Flux 0 or π in the Hubbard model on a chain with triangles, hexagons and four sites per cell

Spin-½ electrons move on an infinite one-dimensional lattice with sites A, B, C and D in each cell. Each cell's bonds, with the far end's cell offset in brackets, are of four types:
  α: A–B
  β: B–C, B–D
  γ: C–D
  δ: A–C(1), D–A(1)
Each site has three bonds.

  H = −Σ_bonds t T_ij + Σ_sites U d_i,

with T_ij = Σ_σ (c†_iσ c_jσ + h.c.), n_i = n_i↑ + n_i↓ and d_i = n_i↑ n_i↓. Here t = 1 and U = 4. In a second model t has the opposite sign on B–D, in every cell. Which has the lower ground-state energy per site e, at n = 1/4, 1/2, 1, 5/4 and 3/2 electrons per site?

Bounds are rounded outwards (lower ones down, upper ones up), and a tiny safety margin can shift even round values. Gaps come from the printed numbers.

Only the product of signs around a ring matters. The mean diagonal element of the k-th power of the matrix −t_ij sums closed walks of k steps. For k = 2 to 5 it is 3, −1.5, 15 and −15 in the first model, and 3, 1.5, 15 and 15 in the second, so rings of three sites tell them apart.

Lower bounds come from Anderson's argument. In a symmetry-averaged state equivalent terms have equal means, so one cell of H − μ Σ n_i has the same mean as any cluster operator h with the same total coefficient for each type of term. That mean is at least the lowest level of h over all particle numbers, or the sum of these if several clusters share h. The equivalent sites are C ~ D. In the second model the symmetries may change signs of c, so within a type a hopping on a reversed bond counts with a minus sign. The coefficients are optimized on the sites A0 B0 C0 D0 (I) and A0 B1 C1 D1 (II), and then on A0 D0 A1 B1 C1 D1 C2, there with T_ij and S_i·S_j allowed on further pairs (S_i the spin at i), in 2 s a point. Sites are named by position, so B1 is site B of cell 1. Upper bounds are from matrix-product states of bond dimension up to 56. The gap between the two is given relative to the energy that the upper bound gains over uncorrelated sites, filled at random so as to minimize just the on-site terms.

For the first model at n = 1, with sites numbered from 1 as listed, the coefficients on four sites, at μ = 1.92, round to
  h on I = −T_12 − 0.96(T_23 + T_24)/2 − 0.04 T_34 + 1.33 d_1 + 4 d_2 − 0.64 n_1 − 1.84 n_2 − 0.08(n_3 + n_4)/2.
  h on II = −0.96 T_23 − 0.08 T_24 − 0.96 T_34 − 2 T_13 + 2.67 d_1 + 8 d_3 − 1.28 n_1 − 0.08 n_2 − 3.68 n_3 − 0.08 n_4.
With 0, 1, 2, … electrons the lowest levels are about 0.00, −2.55, −3.87, −3.976, −3.980, −3.980, −3.980, −2.59, 0.21 on I; 0.00, −5.10, −7.73, −7.950, −7.958, −7.958, −7.958, −5.16, 0.43 on II. The proved minima give e ≥ [−3.9801 − 7.9579 + 1.92 × 4]/4 ≥ −1.065. A separate certificate, not shown, has less rounded coefficients, and its own minima over all particle numbers give −1.063.

For the second, the coefficients on four sites, at μ = 2.08, round to
  h on I = −T_12 − 0.48 T_23 + 0.48 T_24 − 0.04 T_34 + 1.33 d_1 + 4 d_2 − 0.69 n_1 − 2.16 n_2 + 0.04 n_3 + 0.04 n_4.
  h on II = −0.96 T_23 + 0.08 T_24 − 0.96 T_34 − 2 T_13 + 2.67 d_1 + 8 d_3 − 1.39 n_1 + 0.08 n_2 − 4.32 n_3 + 0.08 n_4.
The levels are about 0.00, −2.80, −4.190, −4.190, −4.190, −4.186, −4.08, −2.76, −0.21 on I; 0.00, −5.59, −8.388, −8.388, −8.388, −8.380, −8.16, −5.53, −0.43 on II. The proved minima give e ≥ [−4.1901 − 8.3879 + 2.08 × 4]/4 ≥ −1.065. A separate certificate with less rounded coefficients gives −1.063.

The table's other lower bounds, including all those on 7 sites, come from separate certificates that are not shown. Unless stated otherwise, what follows uses the better lower bound in each row.
n | model | lower bound, 4 sites | lower bound, 7 sites | upper bound | uncorrelated sites | gap
1/4 | first | −0.751 | −0.717 | −0.646 | 0 | 11%
1/4 | second | −0.576 | −0.560 | −0.521 | 0 | 7.5%
1/2 | first | −1.323 | −1.158 | −1.034 | 0 | 12%
1/2 | second | −1.037 | −0.955 | −0.879 | 0 | 8.6%
1 | first | −1.063 | −0.828 | −0.714 | 0 | 16%
1 | second | −1.063 | −0.831 | −0.723 | 0 | 15%
5/4 | first | −0.319 | −0.054 | 0.068 | 1.000 | 13%
5/4 | second | −0.324 | −0.203 | −0.052 | 1.000 | 14%
3/2 | first | 0.963 | 1.041 | 1.146 | 2.000 | 12%
3/2 | second | 0.677 | 0.817 | 0.925 | 2.000 | 10%

The second energy minus the first lies, at
  n = 1/4: between −0.560 + 0.646 = 0.086 and −0.521 + 0.717 = 0.196, so the first model is lower.
  n = 1/2: between −0.955 + 1.034 = 0.079 and −0.879 + 1.158 = 0.279, so the first model is lower.
  n = 1: between −0.831 + 0.714 = −0.117 and −0.723 + 0.828 = 0.105, so these bounds do not decide. The trial energies differ by −0.009.
  n = 5/4: between −0.203 − 0.068 = −0.271 and −0.052 + 0.054 = 0.002, so these bounds do not decide. The trial energies differ by −0.12.
  n = 3/2: between 0.817 − 1.146 = −0.329 and 0.925 − 1.041 = −0.116, so the second model is lower.
The 4-site bounds already decide n = 1/4 and 3/2. By continuity the two energies cross between n = 1/2 and 3/2.